Zero-point energy of ²⁸Si¹²⁷I from local energies

The ²Π state of ²⁸Si¹²⁷I, not rotating and with electron spin ignored, is modelled in cm⁻¹ on the whole line by

H = −1.243 d²/dx² + V, V = 25810y² − 200y³ + 2400y⁴, y = 1 − e⁻ˣ < 1.

Here x = 1.3(r − 2.457) for a bond length r in Å, and the reduced mass 22.923 u gives the kinetic coefficient K = 1.243. V was fitted to CCSD(T)/def2-TZVPP energies from 2.23 to 2.82 Å (rms error 1 cm⁻¹ about its unrounded minimum) and made to keep a single well outside that range; the rounded numbers define H.

Enclose the lowest eigenvalue E₀, and test the spectroscopic formulas for ²⁸Si¹²⁷I against it. All claims are about this model, not about experiment.

Bounds, including any figure marked "at least", are rounded outwards (lower ones down, upper ones up). Slacks and percentages come from the printed numbers.

Expanding, V = 25810(x² − 1.008x³ + 0.6879x⁴ + …). Perturbation theory then gives levels Y₀₀ + ωₑ(v + ½) − ωₑxₑ(v + ½)², with ωₑ = 2√(1.243·25810) = 358.228028, ωₑxₑ = 1.084213 and Dunham's constant Y₀₀ = 0.044531.

A Morse curve D(y − η)² has levels (2v + 1)√(KD)(1 − η) − K(v + ½)². With D = 25822 and η = 1.3×10⁻⁵, V minus that curve is about −4.364×10⁻⁶ + 0.6714y − 12y² − 200y³ + 2400y⁴, which is at least −0.028 (lowest at y = 0.083). So

E₀ ≥ √(1.243·25822)·0.999987 − 1.243/4 − 0.028 ≥ 178.814.

For A = d/dx + W(y), H = K A†A + U with U = V − KW² + K(1 − y)dW/dy, so E₀ ≥ min U. A linear W repeats the Morse comparison. A term wy² in W would cancel the −200y³ at w ≈ −0.558, and keeps U bounded below for |w| < √(2400/1.243) = 43.9. Take

W = −0.50387 + 144.15y − 0.56y²,
U ≈ 178.8629 − 0.005319y − 17.88y² + 0.6799y³ + 2400y⁴.

U has minima 178.8297 at y = −0.061 and 178.8294 at y = 0.061, so E₀ ≥ 178.829. That removes 20% of the Morse bound's slack. It is still 0.058 under the best upper bound below, 178.8871855. In an uncertified grid solution the discarded K⟨A†A⟩ accounts for 4.9×10⁻⁵ cm⁻¹, and the rest is the mean of U above the bound.

From above, take φ = exp(−143.7x − 144.2e⁻ˣ). Integrating by parts, 288.4⟨yⁿ⁺¹⟩ = (1 − n)⟨yⁿ⟩ + n⟨yⁿ⁻¹⟩, so ⟨y⟩ = 0.003467, ⟨y²⟩ = 0.00346740638, ⟨y³⟩ = 1.2023×10⁻⁵ and ⟨y⁴⟩ = 3.59853×10⁻⁵. The kinetic energy is 1.243·143.7/2, and

E₀ ≤ ⟨H⟩ ≈ 89.3095500 + 89.4937587 − 0.0024046 + 0.0863648, at most 178.887269.

The local energy Hφ/φ ≈ 178.93 − 36.49y² − 200y³ + 2400y⁴ has variance σ² = 0.062384. Also V ≥ 25800y², which puts E₁ above 534.4. Temple's inequality, E₀ ≥ ⟨H⟩ − σ²/(E₁ − ⟨H⟩), then lowers ⟨H⟩ by 0.062384/(534.4 − 178.887269) ≈ 0.0001755, to E₀ ≥ 178.887093.

Now multiply φ by a polynomial F(y). Any positive ψ gives Barta's bound E₀ ≥ min Hψ/ψ, which is the factorization with W = −ψ′/ψ; a linear program chooses F for it. Temple's bound uses the F of lowest energy (Ritz's). Each slack is the distance below 178.8871855, relative to the anharmonic shift |E₀ − ωₑ/2| = 0.227.

degree ≤ | Barta | slack | Temple | slack | Ritz (upper) | time
0 | 178.55 | 149% | 178.887093 | 0.041% | 178.887269 | 200 ms
2 | 178.811 | 34% | 178.887110 | 0.033% | 178.887212 | 400 ms
4 | 178.832 | 24% | 178.8871847 | 0.00035% | 178.8871857 | 500 ms
6 | 178.8859 | 0.57% | 178.8871854 | 4.4×10⁻⁵% | 178.8871855 | 700 ms
8 | 178.887148 | 0.017% | 178.8871854 | 4.4×10⁻⁵% | 178.8871855 | 1.3 s

Barta's certificate for degree ≤ 4 is F = 1 + 0.00407y + 0.03y² + 0.224y³ + 0.07y⁴. Its local energy dips to 178.8328 at y = −0.058 and 178.8327 at y = 0.054, while φ has an rms width of 0.059 in y. Sturm's theorem shows that neither F nor (H − 178.832)(Fφ)/φ has a root with y ≤ 1.

Barta's bound passes Temple's for φ alone at degree 8. For ²⁸Si¹²⁷I the best enclosure is 178.8871854 ≤ E₀ ≤ 178.8871855 cm⁻¹. Hence ωₑ/2 = 179.114 is too high by at least 0.22, ωₑ/2 − ωₑxₑ/4 = 178.8430 is too low by at least 0.044 and ωₑ/2 − ωₑxₑ/4 + Y₀₀ = 178.887492 is too high by at least 0.00030.

Gaps and ratios use the printed bounds unless stated. Intermediate decimals and uncertified values are each rounded from full precision. The final lower bound is the table's at degree 6, and the worked certificates are lower rungs.